Five strictly correlated electrons in a dome-shaped cloud

In continuous three-dimensional space, five electrons have a density ρ ∝ √(1 − r²/4) for r < 2. Pairs at distance d repel with w = exp(−d/5)/d. V is the least mean repulsion of any plan, a joint distribution of the 5 positions with density ρ.

Bounds on V are rounded outwards (lower ones down, upper ones up), and percentages come from the printed numbers unless stated otherwise.

A first bound uses only ∫r²ρ = 5·2 = 10. As Σ_{i<j} d² = 5Σ|r_i|² − |Σr_i|², the mean d² of the 10 pairs is at most (1/2)·10 = 5, and since w is falling and convex in d², V is at least 10 times w at that d²: V ≥ 2.85.

Upper bounds. The mean number N(r) within r is 1, 2, … at r = 1.01, 1.30, 1.52, 1.73. Cut ρ into 2000 thin shells of equal weight, deal them into 400 equally likely configurations, optimize each one's angles and rotate it at random. Placing electrons at N(r) = t, 1 + t, 2 + t, … for 0 < t < 1 gives V ≤ 3.1647, the zigzag t, 2 − t, 2 + t, 4 − t, 4 + t gives 3.1440, and annealing the deal gives 3.1380 (5 s).

Lower bounds. Suppose w ≥ g = u(r) + u(r′) + Σ_{l≤L} K_l(r, r′) P_l(cos θ) at all radii and mutual angles θ, where each kernel K_l is positive semidefinite. Summed over all pairs and self-pairs, its term is a sum of squared multipole moments, which average at least those of ρ (zero for l > 0). So V ≥ 4∫ρu + ½∬ρρK₀ − ½Σ∫ρK_l(r, r). A semidefinite program finds g in 16 radial splines, and interval arithmetic checks it everywhere, lowering it slightly where needed. Gaps to the best plan are relative to its repulsion:
L | unknowns | V ≥ | gap | time | g at r = r′ = 1.4
0 | 136 | 2.2605 | 28% | 3 s | 0.204
1 | 272 | 3.0820 | 1.8% | 4 s | 0.333 + 0.170 cos θ
2 | 408 | 3.1297 | 0.26% | 4 s | 0.366 + 0.216 cos θ + 0.055 P₂
3 | 544 | no gain | 0.26% | 4 s | 0.366 + 0.217 cos θ + 0.055 P₂
4 | 680 | no gain | 0.26% | 5 s | 0.366 + 0.217 cos θ + 0.055 P₂
Terms of g under 0.0005 in size are left out.

So 3.1297 ≤ V ≤ 3.1380. What follows is uncertified. In the best plan, multipole fluctuations account for 23% of the unrounded gap (l = 2). The rest is any other l, w − g on the plan's pairs, and discretization.

The bound's derivative approximates the Kantorovich potential v = δV/δρ; a trap −v would balance the repulsion. The last three columns are averages over the best plan, for an electron at r and for the count within r:
r | N(r) | ρ | v − v(1.9) | outward force | distance to nearest neighbour | count's variance
0.58 | 0.20 | 0.24 | 0.880 | 0.56 | 1.7 | 0.16
0.84 | 0.59 | 0.23 | 0.714 | 0.68 | 1.7 | 0.24
1 | 0.98 | 0.22 | 0.602 | 0.70 | 1.7 | 0.44
1.2 | 1.62 | 0.20 | 0.461 | 0.69 | 2.0 | 0.27
1.3 | 2.01 | 0.19 | 0.391 | 0.68 | 1.8 | 0.54
1.4 | 2.44 | 0.18 | 0.322 | 0.67 | 1.8 | 0.45
1.5 | 2.90 | 0.17 | 0.254 | 0.68 | 1.8 | 0.13
1.6 | 3.38 | 0.15 | 0.187 | 0.68 | 1.9 | 0.57
1.7 | 3.87 | 0.13 | 0.123 | 0.65 | 1.8 | 0.58
1.8 | 4.34 | 0.11 | 0.0606 | 0.62 | 1.8 | 0.23
1.9 | 4.75 | 0.079 | 0 | 0.59 | 1.9 | 0.19

How closely the rounded series for g follow w at r = r′ = 1.4 (rounded and not yet lowered, they can slightly exceed it):
θ | w | L = 1 | L = 2
15° | 2.543 | 0.497 | 0.624
30° | 1.194 | 0.480 | 0.587
45° | 0.753 | 0.453 | 0.532
60° | 0.540 | 0.418 | 0.467
75° | 0.417 | 0.377 | 0.400
90° | 0.340 | 0.333 | 0.339
105° | 0.289 | 0.289 | 0.288
120° | 0.254 | 0.248 | 0.251
150° | 0.215 | 0.186 | 0.213
180° | 0.204 | 0.163 | 0.205

Each program's dual is a relaxed pair distribution. In any plan 5 + 2⟨Σ_{i<j} P_l(cos θ)⟩ is a mean square, but these distributions need to keep it nonnegative only for l ≤ L:
l | L = 1 | L = 2 | plan
1 | 0.1 | 0.1 | 0.05
2 | −3.0 | 0.2 | 0.4
3 | 11 | 5 | 6
4 | 8 | 13 | 9
5 | −1.2 | −1.0 | 3
6 | 5 | 5 | 4

Some of the plan's configurations, as radii and angles from the outermost, with their repulsion before rounding:
1.9 at 0°, 1.7 at 147°, 1.4 at 100°, 1.4 at 100°, 0.46 at 69°: repulsion 3.05
1.8 at 0°, 1.7 at 163°, 1.3 at 95°, 1.3 at 94°, 0.66 at 79°: repulsion 3.11
1.9 at 0°, 1.7 at 138°, 1.5 at 113°, 0.96 at 85°, 0.79 at 81°: repulsion 3.14
1.9 at 0°, 1.6 at 135°, 1.5 at 115°, 0.89 at 83°, 0.87 at 82°: repulsion 3.14
2.0 at 0°, 1.6 at 132°, 1.5 at 118°, 0.97 at 84°, 0.78 at 79°: repulsion 3.14